Sharing the field among bonds: the XYZ model in a field on an infinite comb

Each site has a spin ½ with Pauli matrices X, Y, Z, and a string is a product of these. H is the sum of h over all shifts of the site numbers by multiples of 2. Enclose the ground-state energy per cell, e₀, for
  (a) h = −3X₁X₂ + Z₁Z₂ − 4X₁X₃ − Y₁Y₃ − 6Z₁ − 2Z₂
  (b) h = −3X₁X₂ − 2Y₁Y₂ − Z₁Z₂ − 3X₁X₃ + Y₁Y₃ + Z₁Z₃ − 4Z₁ − 3Z₂
  (c) h = 3X₁X₂ + Y₁Y₂ − Z₁Z₂ − 3X₁X₃ + Y₁Y₃ − Z₁Z₃ − 8Z₁ − 8Z₂
  (d) h = −2X₁X₂ + Y₁Y₂ + 2Z₁Z₂ − 3X₁X₃ + Y₁Y₃ + Z₁Z₃ − 8Z₁ − 8Z₂

Bounds are rounded outwards (lower ones down, upper ones up). Percentages come from the rounded numbers as printed.

(a) Giving each term its own lowest eigenvalue, e₀ ≥ −17. On one bond, ZZ = q = ±1 is conserved, so YY = −qXX and the second Z is q times the first. That leaves two anticommuting strings, so xXX + yYY + zZZ with fields −b and −b′ has the lowest level qz − √((x − qy)² + (b + qb′)²), listed below for q = 1 and then −1. Each site's field may be divided among its bonds so as to raise the total. Split h, up to shifts, into the left sides of
  −3X₁X₂ + Z₁Z₂ − 2Z₁ − 2Z₂ ≥ min(1 − √(3² + 4²), −1 − √(3² + 0²)) = −4
  −4X₁X₃ − Y₁Y₃ − 2Z₁ − 2Z₃ ≥ min(−√(3² + 4²), −√(5² + 0²)) = −5
So e₀ ≥ −9.

Both values of q tie on every bond, as these fields are tuned to make a product state exact. With ⟨Z⟩ = 1/2 and ⟨X⟩ = √3/2 on every site, ⟨h⟩ = −7·(3/4) + 1/4 − 8·(1/2) = −9. The bounds meet, so e₀ = −9.

(b) Term by term, e₀ ≥ −18. Split h, up to shifts, into the left sides of
  −3X₁X₂ − 2Y₁Y₂ − Z₁Z₂ − (1/2)Z₁ − 3Z₂ ≥ min(−1 − √(1² + (7/2)²), 1 − √(5² + (5/2)²)) = −1 − √53/2
  −3X₁X₃ + Y₁Y₃ + Z₁Z₃ − (3/2)Z₁ − 2Z₃ ≥ min(1 − √(4² + (7/2)²), −1 − √(2² + (1/2)²)) = 1 − √113/2
So e₀ ≥ −√53/2 − √113/2 ≥ −8.9552.

For an upper bound, take these blocks side by side (unnormalized, with Z = 1 on ↑), repeated every two sites:
  5|↑⟩ + 3|↓⟩ on site 1, with ⟨X₁⟩ = 15/17, ⟨Y₁⟩ = 0, ⟨Z₁⟩ = 8/17
  3|↑⟩ + |↓⟩ on site 2, with ⟨X₂⟩ = 3/5, ⟨Y₂⟩ = 0, ⟨Z₂⟩ = 4/5
A term's mean is the product of its parts' means in the blocks. This gives ⟨h⟩ = −3·(15/17)·(3/5) − (8/17)·(4/5) − 3·(15/17)·(15/17) + (8/17)·(8/17) − 4·(8/17) − 3·(4/5) ≤ −8.3612.

Hence −8.9552 ≤ e₀ ≤ −8.3612, a gap of 7.1% of the trial energy's depth below the spectrum's mean (at 0). A ring of 12 sites gives −8.436 (uncertified).

(c) Term by term, e₀ ≥ −26. Split h, up to shifts, into the left sides of
  3X₁X₂ + Y₁Y₂ − Z₁Z₂ + (1/2)Z₁ − 8Z₂ ≥ min(−1 − √(2² + (15/2)²), 1 − √(4² + (17/2)²)) = −1 − √241/2
  −3X₁X₃ + Y₁Y₃ − Z₁Z₃ − 4Z₁ − (9/2)Z₃ ≥ min(−1 − √(4² + (17/2)²), 1 − √(2² + (1/2)²)) = −1 − √353/2
So e₀ ≥ −2 − √241/2 − √353/2 ≥ −19.1563.

For an upper bound, take the state with Z₁ = Z₂ = 1, repeated every two sites. Only products of the fixed strings have nonzero means, so ⟨X₁X₂⟩ = ⟨Y₁Y₂⟩ = ⟨X₁X₃⟩ = ⟨Y₁Y₃⟩ = 0, ⟨Z₁Z₂⟩ = ⟨Z₁Z₃⟩ = 1. This gives ⟨h⟩ = −1 − 1 − 8 − 8 = −18.

Hence −19.1563 ≤ e₀ ≤ −18, a gap of 6.4% of the trial energy's depth below the spectrum's mean (at 0). A ring of 12 sites gives −18.512.

(d) Term by term, e₀ ≥ −26. Split h, up to shifts, into the left sides of
  −2X₁X₂ + Y₁Y₂ + 2Z₁Z₂ − 2Z₁ − 8Z₂ ≥ min(2 − √(3² + 10²), −2 − √(1² + 6²)) = 2 − √109
  −3X₁X₃ + Y₁Y₃ + Z₁Z₃ − 3Z₁ − 3Z₃ ≥ min(1 − √(4² + 6²), −1 − √(2² + 0²)) = 1 − 2√13
So e₀ ≥ 3 − 2√13 − √109 ≥ −14.6515.

For an upper bound, take the state, repeated every two sites:
  7|↑↑⟩ + 3|↓↑⟩ + |↓↓⟩ on sites 1 and 2, with ⟨X₁⟩ = 42/59, ⟨Y₁⟩ = 0, ⟨Z₁⟩ = 39/59, ⟨Z₂⟩ = 57/59, ⟨X₁X₂⟩ = 14/59, ⟨Y₁Y₂⟩ = −14/59, ⟨Z₁Z₂⟩ = 41/59
This gives ⟨h⟩ = −2·(14/59) − 14/59 + 2·(41/59) − 3·(42/59)·(42/59) + (39/59)·(39/59) − 8·(39/59) − 8·(57/59) ≤ −13.4222.

Hence −14.6515 ≤ e₀ ≤ −13.4222, a gap of 9.2% of the trial energy's depth below the spectrum's mean (at 0). A ring of 12 sites gives −14.050.